Saturation field of competing exchange on the pendant-spin hexagonal close-packed lattice, J = (1, 1, −1)

Spins 1/2 sit on the infinite hexagonal close-packed lattice with one extra site hanging from every site. Its 3D cell has four sites (A1, A2, B1, B2), and A1(1,0,0) is A1 shifted by (1,0,0) cells. Each cell's 14 bonds form three symmetry classes:
class 1, J₁ = 1: A1–A1(1,0,0), A1–A1(0,1,0), A1–A1(1,1,0), A2–A2(1,0,0), A2–A2(0,1,0), A2–A2(1,1,0) (in a layer, making sheets)
class 2, J₂ = 1: A1–A2, A1–A2(−1,0,0), A1–A2(0,1,0), A1–A2(0,0,−1), A1–A2(−1,0,−1), A1–A2(0,1,−1) (between layers, making a connected net)
class 3, J₃ = −1: A1–B1, A2–B2 (to the pendant sites, making dimers)
H = Σ J Sᵢ·Sⱼ − h Σ Sᶻᵢ counts each bond once, with ħ = 1. Bound h*, the least h at which the fully polarized state is a ground state.

Bounds are rounded outwards (lower ones down, upper ones up), and a tiny safety margin can shift even round values. Gaps come from the printed bounds.

Let p₁, p₂, p₃ average the singlet projector Π = 1/4 − S·S by class, and n average ν = 1/2 − Sᶻ. A cell's energy exceeds the polarized state's by −6p₁ − 6p₂ + 2p₃ + 4hn. Since 0 ≤ Πᵢⱼ ≤ νᵢ + νⱼ, and the antiferromagnetic couplings sum to 12 at A1 and 0 at B1, h* ≤ 12.

Give a magnon, or one flipped spin, the amplitudes u = 1, −1, 0, 0 on A1, A2, B1, B2, changing sign with each step along the second axis. A bond's Π is then (Δu)²/2, and by class Σ(Δu)² is 4 × 2² = 16, 4 × 2² = 16 and 2 × 1² = 2. So h* ≥ (16 + 16 − 2)/(2 × 2) = 15/2 = 7.5.

This optimized state lies below the polarized one for h under its entry, by interval arithmetic.
state | h* ≥
one magnon, with Bloch phases (0°, 180°, 0°) per cell | 7.531
A search for compact bound states of two, three or four magnons found none that beats one magnon.

Spread the coefficients of −6p₁ − 6p₂ + 2p₃ + 4hn over a cluster to make an operator W, perhaps with added terms whose weights cancel over equivalent places. If W ≥ 0, then summing its symmetry copies shows that no state lies below the polarized one, so h* ≤ h. Here is one of 7 clusters tried with tuned weights, the best trade-off of bound and simplicity in its size range:
I, a tetrahedron with one of its 29 neighbours: A1, A2, A2(−1,0,0), A2(0,1,0), B1
The table has the best h at which a search by Newton's method certified each, to 0.001, with the number of free weights in brackets.
cluster | sites | equal weights | tuned weights | added pair terms | added three-site terms | gap relative to 7.531 | seconds
I | 5 | 8.001 | 7.532 (1) | none free | none free | 0.013% | 0.3

At h = 7.54, number the sites of I from 1 to 5 and share out these weights evenly:
Π, class 1, total −6: −6 over 2–3, 2–4, 3–4
Π, class 2, total −6: −6 over 1–2, 1–3, 1–4
Π, class 3, total 2: 2 over 1–5
ν, A sites, total 15.08: 3.07 over 1; 12.01 over 2, 3, 4
ν, B sites, total 15.08: 15.08 over 5
With 1 to 5 flipped spins, W's lowest levels are 0.0033, 2.0, 8.0, 16, 30. Interval Cholesky factorization proves W ≥ 0.0033 outside the polarized state, where it vanishes, so h* ≤ 7.54. The table's 7.532 comes from a separate certificate at that h, with the weights tuned to seven decimals.

The best upper bound is the table's entry for I with tuned weights, whose certificate isn't printed. So 7.531 ≤ h* ≤ 7.532. The two sides are only 0.001 apart.